The 2pσ level of NH⁷⁺ at R = 2.5 bohr

An electron in ℝ³ has H = −½Δ − 7/r_A − 1/r_B in atomic units, with A and B fixed 2.5 apart. In ξ = (r_A+r_B)/2.5 and η = (r_B−r_A)/2.5, 2pσ has axial angular momentum m = 0, no node in ξ and one node in η. We enclose the 2pσ eigenvalue E.

Bounds are rounded outwards (lower ones down, upper ones up). Gaps and percentages come from the printed numbers, unless stated otherwise.

At R = 0 the level is the 2p state of charge 8, at −8. 1sσ and 2pσ never cross, so at large R they end at −49/2 (n = 1 on A) and −49/8 (n = 2 on A), 2pσ with parabolic numbers n₁ = 0, n₂ = 1. The multipole series −49/8 − 1/R − 3/(7R²) − 6/(49R³) estimates −6.6014, without proof.

With E = −(8/25)p², 2r_Ar_B(H−E) splits into
X = −∂(ξ²−1)∂ + p²(ξ²−1) − 20ξ on ξ > 1 and Y = −∂(1−η²)∂ + p²(1−η²) − 15η on |η| < 1.
Let α be X's lowest eigenvalue, and β Y's second. Both grow with p, and they cancel at the p of 2pσ. So any p and λ with α ≥ λ ≥ −β prove E ≥ −(8/25)p², and the reverse inequalities prove the reverse.

For a lower bound take p = 4.55 and λ = −12.2, and put ν = 20/2p = 200/91 and x = 9.1(ξ−1). Expand in Laguerre functions, f = e^(−x/2) Σ cₖLₖ(x). X is the diagonal 18.2(k+1/2) − ν(ν−1) − 20, plus D†D with D = x d/dx + x/2 − 109/91. D†D is a sum of squares that link neighbouring k. Dropping the squares that reach k ≥ 2 can only lower X + 12.2. It leaves a diagonal tail ≥ 35.0 and this form, exact in the proof and rounded here:
−1.333c₀² + 16.87c₁² + (1.198c₀ + c₁)².
Gaussian elimination, here and below on the exact form, gives the pivots 0.102 (c₀), 3.83 (c₁). Each negative one counts an eigenvalue under λ, and with no negative pivot, α ≥ −12.2.

On series Σ (2l+1)uₗPₗ(η) of Legendre polynomials, Y − 12.2 has the form Σ [(2l+1)(l²+l−27.2)uₗ² + 15(l+1)(uₗ−uₗ₊₁)² + 20.7025(l+1)(l+2)(uₗ−uₗ₊₂)²/(2l+3)]. Dropping the squares that reach l ≥ 9 leaves a tail ≥ 62.8 and this symmetric 9×9 band matrix:
l | diagonal | to l+1 | to l+2 | pivot
0 | 1.602 | −15 | −13.80 | 1.60
1 | −5.757 | −30 | −24.84 | −146
2 | 18.29 | −45 | −35.49 | 72.8
3 | 69.45 | −60 | −46.01 | 69.2
4 | 162.2 | −75 | −56.46 | 76.6
5 | 308.7 | −90 | −66.89 | 88.0
6 | 521.2 | −105 | −77.29 | 116
7 | 723.9 | −120 | – | 171
8 | 958.9 | – | – | 444
With one negative pivot, β ≥ 12.2 and E ≥ −(8/25)(4.55)² ≥ −6.625.

For an upper bound keep every square, but set the coefficients with k ≥ 2 or l ≥ 9 to zero, which can only raise α and β. At p = 4.53, λ = −12.2 and ν = 1000/453, X + 12.2 gives
−1.406c₀² + 16.71c₁² + (1.208c₀ + c₁)² + (0.2075c₁)²,
which is about −1.1 at (c₀, c₁) = (10, −1), so α < −12.2. Y − 12.2 gives Σ [(2l+1)(l²+l−27.2)uₗ² + 15(l+1)(uₗ−uₗ₊₁)² + 20.5209(l+1)(l+2)(uₗ−uₗ₊₂)²/(2l+3)]:
l | diagonal | to l+1 | to l+2 | pivot
0 | 1.481 | −15 | −13.68 | 1.48
1 | −5.975 | −30 | −24.63 | −158
2 | 17.86 | −45 | −35.18 | 71.4
3 | 68.83 | −60 | −45.60 | 67.8
4 | 161.3 | −75 | −55.97 | 73.3
5 | 307.7 | −90 | −66.30 | 75.4
6 | 520.0 | −105 | −76.61 | 34.1
7 | 810.2 | −120 | – | −1319
8 | 1190 | – | – | 1408
With 2 negative pivots, β < 12.2 and E < −6.566.

Keeping N Laguerre and L Legendre terms, and tuning p, gives these bounds on E. The spreads are the distances between the two bounds on α, and on β, at the true p.
N | L | α spread | β spread | lower | upper | gap/(−E) | time
0 | 0 | – | – | −85.9 | none | – | 6 ms
2 | 3 | 0.0002 | 24 | −41.9 | −4.2 | 571% | 9 ms
2 | 5 | 0.0002 | 6 | −8.34 | −5.99 | 36% | 8 ms
2 | 7 | 0.0002 | 0.8 | −6.91 | −6.56 | 5.3% | 8 ms
2 | 9 | 0.0002 | 0.02 | −6.6100 | −6.6037 | 0.095% | 8 ms
2 | 11 | 0.0002 | 0.0001 | −6.60438 | −6.60426 | 0.0018% | 7 ms
3 | 13 | 3×10⁻⁷ | 3×10⁻⁷ | −6.60427003 | −6.60426979 | 3.6×10⁻⁶% | 9 ms
The first row, with no squares, solves 2p + 10/p − 100/p² = 33. With long cuts but one whole group of squares omitted, the bound is −32.7 without p²(1−η²) (395% too low), −26.2 without 15(1−η) (297% too low) and −7.09 without D†D (7.4% too low). The estimate −6.6014 was 0.043% too high.

Uncertified, the eigenfunctions of X and Y for 2pσ have ⟨ξ⟩ = 1.126, ⟨ξ²⟩ = 1.283, ⟨η⟩ = 0.637 and ⟨η²⟩ = 0.471. So ⟨1/r_A⟩ = (4/5)(1.126 + 0.637)/(1.283 − 0.471) = 1.74, ⟨1/r_B⟩ = (4/5)(1.126 − 0.637)/(1.283 − 0.471) = 0.482. Their unrounded values give ⟨−½Δ⟩ = 6.03 and, by the virial theorem, dE/dR = 0.23.

Changing the number of η nodes from 1, cuts that reach a gap of 0.01% before rounding give:
level | ξ, η nodes | p | N | L | E
1sσ | 0, 0 | 8.8 | 2 | 12 | [−24.901, −24.899]
2pσ | 0, 1 | 4.5 | 2 | 10 | [−6.6049, −6.6042]
3dσ | 0, 2 | 3.3 | 3 | 10 | [−3.5401, −3.5400]
4fσ | 0, 3 | 2.7 | 4 | 10 | [−2.4034, −2.4032]
5gσ | 0, 4 | 2.1 | 5 | 10 | [−1.3727, −1.3726]